Weighted cluster bounds for the spinless t–V model on the square lattice of columnar dimers at n = 1/2

Spinless fermions move on an infinite two-dimensional lattice with sites A and B in each cell. Each cell's bonds, with the far end's cell offset in brackets, are of three types:
  α (dimers): A–B, with t = 1, V = −0.5
  β (between dimers): B–A(1,0), with t = 0.7, V = −0.35
  γ (between dimers): A–A(0,1), B–B(0,1), with t = 0.7, V = −0.35
Each site has four bonds.

  H = Σ_bonds [−t T_ij + V q_i q_j],

with T_ij = c†_i c_j + h.c. and q_i = n_i − ½. There are n = 1/2 fermions per site, or 1 per cell, and e is the ground-state energy per site. How well do clusters of 2 to 14 sites bound e from below?

Bounds are rounded outwards (lower ones down, upper ones up). Unless stated otherwise, gaps and percentages come from the printed numbers.

Single bonds. First write H as a sum of two-site operators h.
  α, 1 per cell: h = −T_12 − 0.5 q_1 q_2. With N = 0 to 2 fermions the lowest levels are −0.125, −0.875 and −0.125.
  β, 1 per cell: h = −0.7 T_12 − 0.35 q_1 q_2. The levels are −0.0875, −0.6125 and −0.0875.
  γ, 2 per cell: the same h as β.
The minima add, so e ≥ [−0.875 − 0.6125 + 2 × (−0.6125)]/2 ≥ −1.3563.

Upper bounds come from trial states. Uncorrelated sites, filled at random, have energy 0. A Hartree–Fock state with about equal densities on all sites gives e ≤ −0.6072. Separate strips holding 7/8 of the bonds, in matrix-product states of bond dimension 50, give e ≤ −0.5753. A gap is the distance from a lower bound to −0.6072, relative to the energy 0.6072 gained over the uncorrelated sites.

Anderson's clusters. Averaging a ground state over the lattice's symmetries keeps its energy and gives equivalent terms equal means. All sites are equivalent. So if a cluster operator h has the same total coefficient, for each type of term, as one cell of H, then 2e = ⟨h⟩, which is at least the lowest level λ of h over all sectors of particle number. Particle–hole symmetry makes a chemical potential unnecessary. A cluster's means refer to the lowest state of h, or to a mixture if there are several. Several clusters (I, II, …) may share h, and then their λ add. In equal sharing, each of them counts once for every symmetric copy that it has per cell. The table gives the lower bound on e when each total is shared equally, and when the shares are optimized. Sites are named by position, so B10 is site B of cell (1,0).
row | sites | shape | bonds | largest sector | equal weights | optimized | gap | seconds
(a) | A00 B00 A01; A00 B00 A10 | path; path | 1α 1γ; 1α 1β | 3 | −1.0484 | −1.0484 | 73% | <0.1
(b) | A00 B00 B01 A10 | star | 1α 1β 1γ | 6 | −0.8632 | −0.8632 | 42% | <0.1
(c) | A00 B00 A01 B01 A10 | 4-ring, one dangling site | 2α 1β 2γ | 10 | −0.8320 | −0.8066 | 33% | <0.1
(d) | B00 A01 B01 B02 A11 | star | 1α 1β 2γ | 10 | −0.7476 | −0.7476 | 23% | <0.1
(e) | A00 B00 A01 B01 A10 A11 | two 4-rings | 2α 2β 3γ | 20 | −0.7792 | −0.7494 | 23% | <0.1
(f) | A00 B00 A01 B01 B02 A11 | 4-ring, two dangling sites | 2α 1β 3γ | 20 | −0.7801 | −0.7368 | 21% | <0.1
(g) | A00 B00 A01 B01 A02 B02 A11 | two 4-rings, one dangling site | 3α 1β 4γ | 35 | −0.8176 | −0.7343 | 21% | <0.1
(h) | A00 B00 A01 B01 A10 B10 A11 B11 | three 4-rings | 4α 2β 4γ | 70 | −0.7712 | −0.7337 | 21% | <0.1
(i) | B01 A10 B10 A11 B11 A12 B12 A21 | two 4-rings, two dangling sites | 3α 2β 4γ | 70 | −0.7958 | −0.7342 | 21% | <0.1
(j) | A00 B00 A01 B01 A02 B02 A10 A11 A12 | four 4-rings | 3α 3β 6γ | 126 | −0.7173 | −0.6918 | 14% | 0.2
(k) | A00 B00 A01 B01 A02 B02 B03 A11 A12 | three 4-rings, one dangling site | 3α 2β 6γ | 126 | −0.7593 | −0.7064 | 16% | 0.4
(l) | A00 B00 A01 B01 A02 B02 A10 B10 A11 B11 | four 4-rings | 5α 2β 6γ | 252 | −0.7607 | −0.7011 | 15% | 1
(m) | B00 A01 B01 A02 B02 B03 A10 A11 B11 A12 | three 4-rings, two dangling sites | 3α 3β 6γ | 252 | −0.7509 | −0.7023 | 16% | 0.9
(n) | A00 B00 A01 B01 A02 B02 A10 B10 A11 B11 A12 B12 | six 4-rings | 6α 3β 8γ | 924 | −0.7208 | −0.6809 | 12% | 0.8
(o) | B00 A01 B01 A02 B02 A03 B03 B04 A11 A12 B12 A13 | four 4-rings, three dangling sites | 4α 3β 8γ | 924 | −0.7058 | −0.6762 | 11% | 1
(p) | A00 B00 A01 B01 A02 B02 A03 B03 A10 B10 A11 B11 A12 B12 | seven 4-rings | 7α 3β 10γ | 3432 | −0.7172 | −0.6723 | 11% | 16
(q) | B00 A01 B01 A02 B02 A03 B03 B04 A10 A11 B11 A12 B12 A13 | six 4-rings, one dangling site | 5α 4β 10γ | 3432 | −0.7119 | −0.6708 | 10% | 17
With equal weights (e), (f), (g), (h), (i), (k), (l), (m), (n), (p) and (q) each lose to some smaller cluster. Optimized, (j) with 9 sites beats every equal-weight row. At equal size, optimized (d) beats (c), (f) beats (e), (o) beats (n) and (q) beats (p) despite having fewer bonds.

Number the sites as listed, from 1. Row (c) has bonds α 12 34, β 25, γ 13 24. Its optimized weights round to
  h = −0.68 T_12 − 0.32 T_34 − 0.7 T_25 − 0.36 T_13 − 1.04 T_24 − 0.42 q_1 q_2 − 0.08 q_3 q_4 − 0.35 q_2 q_5 − 0.16 q_1 q_3 − 0.54 q_2 q_4.
With 0, 1, 2, … fermions the lowest levels are about −0.39, −1.44, −1.613, −1.613, −1.44, −0.39. The proved minimum gives e ≥ −1.6131/2 ≥ −0.8066.

Row (e) has bonds α 12 34, β 25 46, γ 13 24 56. Its optimized weights round to
  h = −(T_12 + T_34)/2 − 0.7(T_25 + T_46)/2 − 0.4 T_13 − 0.76 T_24 − 0.24 T_56 − 0.5(q_1 q_2 + q_3 q_4)/2 − 0.35(q_2 q_5 + q_4 q_6)/2 − 0.15 q_1 q_3 − 0.58 q_2 q_4 + 0.03 q_5 q_6.
The levels are about −0.39, −1.22, −1.459, −1.499, −1.459, −1.22, −0.39. The proved minimum gives e ≥ −1.4988/2 = −0.7494.

Row (f) has bonds α 12 34, β 46, γ 13 24 45. Its optimized weights round to
  h = −0.15 T_12 − 0.85 T_34 − 0.7 T_46 − 0.14 T_13 − 0.7 T_24 − 0.56 T_45 − 0.11 q_1 q_2 − 0.39 q_3 q_4 − 0.35 q_4 q_6 − 0.08 q_1 q_3 − 0.36 q_2 q_4 − 0.26 q_4 q_5.
The levels are about −0.39, −1.40, −1.474, −1.465, −1.474, −1.40, −0.39. The proved minimum gives e ≥ −1.4736/2 = −0.7368.

Row (j) has bonds α 12 34 56, β 27 48 69, γ 13 24 35 46 78 89. In its certificate, h is the sum over rows of the coefficient times the average of the operators.
operators | equal share | mean at equal shares (uncertified) | optimized coefficient, rounded
T_ij on α bonds, total −1:
  T_12, T_56 | 2/3 | 0.78 | −0.33
  T_34 | 1/3 | 0.77 | −0.67
T_ij on β bonds, total −0.7:
  T_27, T_69 | 2/3 | 0.60 | −0.2
  T_48 | 1/3 | 0.61 | −0.5
T_ij on γ bonds, total −1.4:
  T_13, T_35 | 1/3 | 0.26 | −0.36
  T_24, T_46 | 1/3 | 0.04 | −0.79
  T_78, T_89 | 1/3 | 0.43 | −0.25
q_i q_j on α bonds, total −0.5:
  q_1 q_2, q_5 q_6 | 2/3 | −0.15 | −0.15
  q_3 q_4 | 1/3 | −0.15 | −0.35
q_i q_j on β bonds, total −0.35:
  q_2 q_7, q_6 q_9 | 2/3 | −0.08 | −0.01
  q_4 q_8 | 1/3 | −0.08 | −0.34
q_i q_j on γ bonds, total −0.7:
  q_1 q_3, q_3 q_5 | 1/3 | 0.005 | −0.1
  q_2 q_4, q_4 q_6 | 1/3 | 0.01 | −0.54
  q_7 q_8, q_8 q_9 | 1/3 | −0.03 | −0.06
The levels are about −0.39, −1.08, −1.23, −1.384, −1.383, −1.383, −1.384, −1.23, −1.08, −0.39. The proved minimum gives e ≥ −1.3838/2 = −0.6919. A separate certificate, not shown, has less rounded coefficients, and its own minimum over all particle numbers gives −0.6918. Equal weights let ⟨T_78⟩ exceed ⟨T_24⟩ by 0.39, and the optimum brings both to about 0.26.

Reweighting (j) gains 0.0255, or 23% of its gap at equal weights. By the unrounded bounds of separate runs, reweighting only T_ij gives 88% of that gain and only q_i q_j gives 9%.

The gap 0.0846 of (j) splits among the terms of H by the difference of their uncertified means:
term | coefficient per site | mean in the bound | in the best trial state | part of the gap
T_ij on α bonds | −0.5 | 0.675 | 0.557 | 0.059
T_ij on β bonds | −0.35 | 0.601 | 0.427 | 0.061
T_ij on γ bonds | −0.7 | 0.264 | 0.307 | −0.030
q_i q_j on α bonds | −0.25 | −0.105 | −0.077 | −0.007
q_i q_j on β bonds | −0.175 | −0.080 | −0.046 | −0.006
q_i q_j on γ bonds | −0.35 | −0.002 | −0.024 | 0.008

Result: −0.6708 ≤ e ≤ −0.6072, a gap of 10%. The lower bound comes from row (q), by a separate certificate that is not shown.